Two-electron density-matrix bounds for doublet TiCl at 3.7 Å, (5e, 7o)

The bond is stretched from 2.17 to 3.7 Å. H is the Coulomb Hamiltonian of 5 electrons in the 7 natural orbitals of a ²B₁ CASSCF/cc-pVDZ solution, with 17 inner orbitals (9 a₁, 4 b₁, 4 b₂) kept full. This finite model is defined by its integrals in double precision, and its lower bounds say nothing about the continuum.

Orbitals (C2v labels; main atomic weights; outer means beyond the valence shells):
1 (a₁): σ on Cl; Cl 3p 83%, Ti 4s 9%
2 (a₁): Ti 4sσ
3 (a₁): Ti 3dδ
4 (b₁): Ti 3dπ
5 (a₂): Ti 3dδ
6 (b₂): Ti 3dπ
7 (a₁): outer σ

The determinant Φ with occupations |2120000⟩ and unpaired spins up lies at −1307.8269 hartree. E is H's lowest doublet eigenvalue, in millihartree (mEh) from there, and −E will be called the correlation energy. How closely does each positivity condition bound E, and what does it forbid?

Energy bounds are rounded outwards (lower ones down, upper ones up). The gaps and percentages that follow come from the printed numbers.

⟨H⟩ is linear in the one- and two-electron density matrices (the moments), so its minimum under conditions that every state obeys is a lower bound, here certified in interval arithmetic. The minimizing moments are called the optimum. With annihilators a, occupations n = a†a and their total N, ⟨B†B⟩ ≥ 0 for any linear combination B of monomials aa (D), a†a† (Q) or a†a (G). For aaa (T1) or a†aa (T2), the three-electron terms cancel in ⟨B†B + BB†⟩ ≥ 0. With S_z = S = 1/2, the sum rules are ⟨X(N↑ − 3)⟩ = ⟨X(N↓ − 2)⟩ = ⟨XS₊⟩ = 0 for X = 1 or a†a. They fix 3 ↑↑, 6 ↑↓ and 1 ↓↓ electron pairs, and 6, 20 and 10 hole pairs. The 513 distinct moments fill blocks of these sizes.
operators | A₁ | A₂ | B₁ | B₂
D, Q, ΔS_z = 0 | 19 | 10 | 10 | 10
D, Q, ΔS_z = ±1 | 6 | 5 | 5 | 5
G, ΔS_z = 0 | 38 | 20 | 20 | 20
G, ΔS_z = ±1 | 19 | 10 | 10 | 10
T1, ΔS_z = ±1/2 | 39 | 36 | 36 | 36
T1, ΔS_z = ±3/2 | 5 | 10 | 10 | 10
T2, ΔS_z = ±1/2 | 145 | 115 | 115 | 115
T2, ΔS_z = ±3/2 | 39 | 36 | 36 | 36

Full CI (120 ²B₁ functions) gives a state Ψ with the leading weights |2111000⟩ 0.492, |2100110⟩ 0.492, |0111002⟩ 0.0052, |0100112⟩ 0.0052, |0211001⟩ 0.0013, |0200111⟩ 0.0013 and occupations 1.971, 1.002, 0.500, 0.500, 0.500, 0.500, 0.026. By symmetry Φ has no weight in it, so the correlation energy here includes a change of configuration. Another doublet has practically the same energy, so an optimum may resemble a mixture of states more than Ψ. Ψ proves E ≤ −85.6282 and is numerically exact, so a lower bound's gap to that is its own slack.

In the ladder, Pauli caps each spin orbital at one electron. An eigenvalue is the least value of a condition's mean square over B with coefficients of norm 1, and the last column has those below −10⁻⁵ of the next two conditions, at each optimum.
conditions | E ≥ | gap | gap over −E | seconds | eigenvalues
D | −1514 | 1428.3718 | 1668% | 0.09 | Q −1.5, G −3.8
D+Pauli | −1193 | 1107.3718 | 1293% | 0.1 | Q −1.0, G −2.6
DQ | −489 | 403.3718 | 471% | 0.1 | G −1.4, T1 −0.50
DG | −93.80 | 8.1718 | 9.5% | 0.2 | Q −0.091, T1 −0.093
DQG | −86.690 | 1.0618 | 1.2% | 0.3 | T1 −0.0098, T2 −0.011
DQG+T1 | −85.832 | 0.2038 | 0.24% | 0.5 | T2 −0.0029
DQG+T2 | −85.6412 | 0.0130 | 0.015% | 3.0 | T1 −0.00005
DQG+T1+T2 | −85.6382 | 0.0100 | 0.012% | 3.1 | –

D alone lets orbital 3 [Ti 3dδ] hold 2.47 electrons, and Pauli closes 22% of the D gap.

The D+Pauli optimum violates Q, for example on orbital 3 [Ti 3dδ]. For B = a†₃↑a†₃↓, B†B = (1−n₃↑)(1−n₃↓) = 1 − n₃↑ − n₃↓ + n₃↑n₃↓ has the mean 0.500 in Ψ, but −0.955 in that optimum. In all, Q closes 64% of the D+Pauli gap. Imposing this inequality alone gains next to nothing.

The DQ optimum violates G, for example on orbitals 2 [Ti 4sσ] and 4 [Ti 3dπ]. For B = a†₂↑a₄↑, B†B = (1−n₂↑)n₄↑ = n₄↑ − n₂↑n₄↑ has the mean 0.332 in Ψ, but −0.256 in that optimum. In all, G closes 99.7% of the DQ gap. Imposing this inequality alone gains next to nothing. All of G on these 2 orbitals gains next to nothing.

The DG optimum violates Q, for example on orbital 1 [σ on Cl]. For B = a†₁↑a†₁↓, B†B = (1−n₁↑)(1−n₁↓) = 1 − n₁↑ − n₁↓ + n₁↑n₁↓ has the mean 0.013 in Ψ, but −0.036 in that optimum. In all, Q closes 87% of the DG gap. Imposing this inequality alone gives E ≥ −92.37, or 20% of the gain from Q.

The DQG optimum violates T1, for example on orbitals 1 [σ on Cl] and 2 [Ti 4sσ]. For B = a₂↓a₂↑a₁↑ (braces are anticommutators), {B†, B} = n₁↑n₂↑n₂↓ + (1−n₁↑)(1−n₂↑)(1−n₂↓) = 1 − n₁↑ − n₂↑ − n₂↓ + n₁↑n₂↑ + n₁↑n₂↓ + n₂↑n₂↓ has the rounded mean 0.000 in Ψ, but −0.009 in that optimum. In all, T1 closes 81% of the DQG gap. Imposing this inequality alone gives E ≥ −86.454, or 28% of the gain from T1. All of T1 on these 2 orbitals gives E ≥ −86.414, or 32% of that gain.

The DQG optimum violates T2, for example on orbitals 2 [Ti 4sσ] and 7 [outer σ]. For B = a†₇↓a₂↓a₂↑, {B†, B} = n₂↑n₂↓(1−n₇↓) + (1−n₂↑)(1−n₂↓)n₇↓ = n₇↓ + n₂↑n₂↓ − n₂↑n₇↓ − n₂↓n₇↓ has the mean 0.001 in Ψ, but −0.005 in that optimum. In all, T2 closes 99% of the DQG gap. Imposing this inequality alone gives E ≥ −86.581, or 10% of the gain from T2. All of T2 on these 2 orbitals gives E ≥ −86.497, or 18% of that gain.

The DQG+T1 optimum violates T2, for example on orbitals 3, 5 [Ti 3dδ] and 7 [outer σ]. For B = a†₇↓a₅↑a₃↑, {B†, B} = n₃↑n₅↑(1−n₇↓) + (1−n₃↑)(1−n₅↑)n₇↓ = n₇↓ + n₃↑n₅↑ − n₃↑n₇↓ − n₅↑n₇↓ has the mean 0.0019 in Ψ, but −0.0010 in that optimum. In all, T2 closes 95% of the DQG+T1 gap. Imposing this inequality alone gives E ≥ −85.830, or 1.0% of the gain from T2. All of T2 on these 3 orbitals gives E ≥ −85.830, or 1.0% of that gain.

The optima's moments, here and above, are uncertified. In this selection, n with no arrow counts both spins, and S is an orbital's spin.
rounded mean of | Ψ | DQG+T1+T2 | DQG+T1 | DQG | DQ
n₁ | 1.971 | 1.971 | 1.970 | 1.963 | 1.000
n₂ | 1.002 | 1.002 | 1.002 | 0.994 | 0.665
n₃ | 0.500 | 0.500 | 0.500 | 0.501 | 0.997
n₄ | 0.500 | 0.500 | 0.501 | 0.506 | 0.285
n₅ | 0.500 | 0.500 | 0.499 | 0.500 | 0.997
n₆ | 0.500 | 0.500 | 0.501 | 0.506 | 0.221
n₇ | 0.026 | 0.026 | 0.027 | 0.030 | 0.836
a†₇↑a†₇↓a₁↓a₁↑ | −0.101 | −0.101 | −0.102 | −0.106 | 0.000
S₂·S₃ | −0.251 | −0.251 | −0.251 | −0.249 | −0.243
S₂·S₅ | −0.251 | −0.251 | −0.251 | −0.249 | −0.249

So −85.6382 ≤ E ≤ −85.6282.